Three-index conditions on a few orbitals: AlN⁻ at 3.4 Å, (9e, 8o)

The bond is stretched from 1.71 to 3.4 Å. H is the Coulomb Hamiltonian of 9 electrons in the 8 natural orbitals of a ²A₁ CASSCF/cc-pVDZ solution, with 6 inner orbitals (4 a₁, 1 b₁, 1 b₂) kept full. This finite model is defined by its integrals in double precision, and its lower bounds say nothing about the continuum.

Orbitals (C2v labels; main atomic weights):
1 (a₁): N 2sσ
2 (a₁): Al 3sσ
3 (b₁), 4 (b₂): π; N 2p 55%, Al 3p 43%
5 (a₁): N 2pσ
6 (b₁), 7 (b₂): π*; Al 3p 52%, N 2p 45%
8 (a₁): Al 3pσ

The determinant Φ with occupations |22221000⟩ and unpaired spins up lies at −295.9364 hartree. E is H's lowest doublet eigenvalue, in millihartree (mEh) from there, and −E will be called the correlation energy. On which orbitals must T1 and T2′ be imposed to mend the DQG lower bound?

Energy bounds are rounded outwards (lower ones down, upper ones up). The gaps and percentages that follow come from the printed numbers.

⟨H⟩ is linear in the one- and two-electron density matrices (the moments), so its minimum under conditions that every state obeys is a lower bound, here certified in interval arithmetic. The minimizing moments are called the optimum. With annihilators a, occupations n = a†a and their total N, ⟨B†B⟩ ≥ 0 for any linear combination B of monomials aa (D), a†a† (Q) or a†a (G). For aaa (T1) or a†aa (T2), the three-electron terms cancel in ⟨B†B + BB†⟩ ≥ 0. T2′ is ⟨B†B + CC†⟩ ≥ 0, where C is of type a†aa and B adds single annihilators to it. With S_z = S = 1/2, the sum rules are ⟨X(N↑ − 5)⟩ = ⟨X(N↓ − 4)⟩ = ⟨XS₊⟩ = 0 for X = 1 or a†a.

Full CI (616 ²A₁ functions) gives a state Ψ with the leading weights |22221000⟩ 0.213, |22111110⟩ 0.144, |22021200⟩ 0.116, |22201020⟩ 0.116, |22121100⟩ 0.097, |22211010⟩ 0.097 and occupations 1.999, 1.946, 1.188, 1.188, 1.000, 0.812, 0.812, 0.054. With such a weight, Φ may lie well above the Hartree–Fock determinant, which would make relative gaps look smaller. Ψ proves E ≤ −323.84 and is numerically exact, so a lower bound's gap to that is its own slack. DQG gives E ≥ −342.03 in 0.5 s, a gap of 18.19 mEh, or 5.6% of the correlation energy.

Restricted to k orbitals, T1 and T2′ are matrices with one row for each operator, or C(2k,3) + 2k C(2k,2) + 2k rows. The DQG optimum, with (uncertified) occupations 1.998, 1.879, 1.224, 1.224, 1.088, 0.729, 0.729, 0.130, violates them by over 10⁻⁵ on 7 of the 28 pairs, 39 of the 56 triples and 66 of the 70 quadruples of orbitals. An eigenvalue is the least value of a condition's mean square over B with coefficients of norm 1. Each line below adds the conditions on one of the most violated sets to DQG, or on all sets of a size at once, as separate matrices.
orbitals | rows | lowest eigenvalue | E ≥ | DQG gap closed
{5,8} | 32 | −0.022 | −341.73 | 1.6%
{2,5} | 32 | −0.014 | −341.85 | 1.0%
{2,3,6} | 116 | −0.031 | −340.87 | 6.4%
{2,4,7} | 116 | −0.031 | −340.87 | 6.4%
{2,5,8} | 116 | −0.024 | −340.92 | 6.1%
{3,4,6,7} | 288 | −0.075 | −341.54 | 2.7%
{2,3,6,8} | 288 | −0.036 | −339.17 | 16%
{2,4,7,8} | 288 | −0.036 | −339.17 | 16%
{2,3,5,6} | 288 | −0.033 | −340.58 | 8.0%
all pairs | 896 | – | −341.32 | 3.9%
all triples | 6496 | – | −338.77 | 18%

Now grow the best of those quadruples, 2 [Al 3sσ], 3 [π], 6 [π*] and 8 [Al 3pσ], by adding each time the orbital that exposes the lowest eigenvalue. The DQG optimum violates T1 on the set. Take B₁ = a₈↑a₃↓a₂↑ and B₂ = a₈↑a₆↓a₂↑ (braces are anticommutators).
rounded mean of | Ψ | DQG
{B₁†, B₁} = n₂↑n₃↓n₈↑ + (1−n₂↑)(1−n₃↓)(1−n₈↑) = 1 − n₂↑ − n₃↓ − n₈↑ + n₂↑n₃↓ + n₂↑n₈↑ + n₃↓n₈↑ | 0.004 | 0.015
{B₂†, B₂} = n₂↑n₆↓n₈↑ + (1−n₂↑)(1−n₆↓)(1−n₈↑) | 0.004 | 0.004
{B₁†, B₂} = [n₂↑n₈↑ − (1−n₂↑)(1−n₈↑)]a†₃↓a₆↓ = −(1 − n₂↑ − n₈↑)a†₃↓a₆↓ | 0.000 | 0.018
In the last column the cross term's size exceeds the Cauchy–Schwarz limit √(0.015×0.004) = 0.008. For B = B₁ − B₂, ⟨B†B + BB†⟩ = 0.015 + 0.004 − 2×0.018 = −0.017, against 0.008 in Ψ.
The DQG optimum violates T2′ on the set. Take B₁ = a†₂↓a₆↓a₂↑ and B₂ = a†₂↓a₃↓a₂↑.
rounded mean of | Ψ | DQG
{B₁†, B₁} = n₂↑(1−n₂↓)n₆↓ + (1−n₂↑)n₂↓(1−n₆↓) = n₂↓ − n₂↑n₂↓ + n₂↑n₆↓ − n₂↓n₆↓ | 0.005 | 0.003
{B₂†, B₂} = n₂↑(1−n₂↓)n₃↓ + (1−n₂↑)n₂↓(1−n₃↓) | 0.004 | −0.002
{B₁†, B₂} = [n₂↑(1−n₂↓) − (1−n₂↑)n₂↓]a†₆↓a₃↓ = (n₂↑ − n₂↓)a†₆↓a₃↓ | 0.000 | 0.015
The last column's −0.002 for B₂ is already impossible, and the cross term makes it worse. For B = B₁ − B₂, ⟨B†B + BB†⟩ = 0.003 − 0.002 − 2×0.015 = −0.029, against 0.009 in Ψ. With 288 rows on {2,3,6,8} (0.5 s), E ≥ −339.17: 16% of the DQG gap is closed.

Adding orbital 1, 4, 5 or 7 would expose an eigenvalue of −0.0013, −0.021, −0.035 or −0.015, so 5 [N 2pσ] is next. The previous optimum violates T1 on the enlarged set. For B = a₈↓a₅↓a₂↓, {B†, B} = n₂↓n₅↓n₈↓ + (1−n₂↓)(1−n₅↓)(1−n₈↓) = 1 − n₂↓ − n₅↓ − n₈↓ + n₂↓n₅↓ + n₂↓n₈↓ + n₅↓n₈↓ has the mean 0.002 in Ψ, but −0.015 in that optimum.
The previous optimum violates T2′ on the enlarged set. For B = a†₈↑a₈↓a₅↓, {B†, B} = n₅↓(1−n₈↑)n₈↓ + (1−n₅↓)n₈↑(1−n₈↓) = n₈↑ − n₅↓n₈↑ + n₅↓n₈↓ − n₈↑n₈↓ has the mean 0.004 in Ψ, but −0.008 in that optimum. With 580 rows on {2,3,5,6,8} (0.8 s), E ≥ −337.50: 25% of the DQG gap is closed.

Adding orbital 1, 4 or 7 would expose an eigenvalue of −0.0023, −0.021 or −0.019, so 4 [π] is next. The previous optimum violates T1 on the enlarged set. For B = a₅↓a₅↑a₄↓, {B†, B} = n₄↓n₅↑n₅↓ + (1−n₄↓)(1−n₅↑)(1−n₅↓) = 1 − n₄↓ − n₅↑ − n₅↓ + n₄↓n₅↑ + n₄↓n₅↓ + n₅↑n₅↓ has the mean 0.001 in Ψ, but −0.003 in that optimum.
The previous optimum violates T2′ on the enlarged set. Take B₁ = a†₄↓a₆↑a₃↓ and B₂ = a†₄↓a₆↓a₃↑.
rounded mean of | Ψ | optimum
{B₁†, B₁} = n₃↓(1−n₄↓)n₆↑ + (1−n₃↓)n₄↓(1−n₆↑) = n₄↓ − n₃↓n₄↓ + n₃↓n₆↑ − n₄↓n₆↑ | 0.057 | 0.128
{B₂†, B₂} = n₃↑(1−n₄↓)n₆↓ + (1−n₃↑)n₄↓(1−n₆↓) | 0.046 | 0.008
{B₁†, B₂} = [(1−n₄↓) + n₄↓]a†₃↓a†₆↑a₆↓a₃↑ = a†₃↓a†₆↑a₆↓a₃↑ | 0.051 | 0.046
In the last column the cross term's size exceeds the Cauchy–Schwarz limit √(0.128×0.008) = 0.032. For B = B₁ − 2B₂, ⟨B†B + BB†⟩ = 0.128 + 4×0.008 − 4×0.046 = −0.024, against 0.037 in Ψ. With 1,024 rows on {2,3,4,5,6,8} (1.2 s), E ≥ −337.09: 27% of the DQG gap is closed.

Adding orbital 1 or 7 would expose an eigenvalue of −0.0030 or −0.085, so 7 [π*] is next. With 1,652 rows on {2,3,4,5,6,7,8} (2.5 s), E ≥ −331.57: 58% of the DQG gap is closed.

Orbital 1 [N 2sσ] comes last. With 2,496 rows on {1,2,3,4,5,6,7,8} (5.6 s), E ≥ −330.17: 65% of the DQG gap is closed, and 6.33 mEh (2.0% of the correlation energy) is left.

So 7 of the 8 orbitals, with 66% of the rows, bring 88% of what all 8 gain.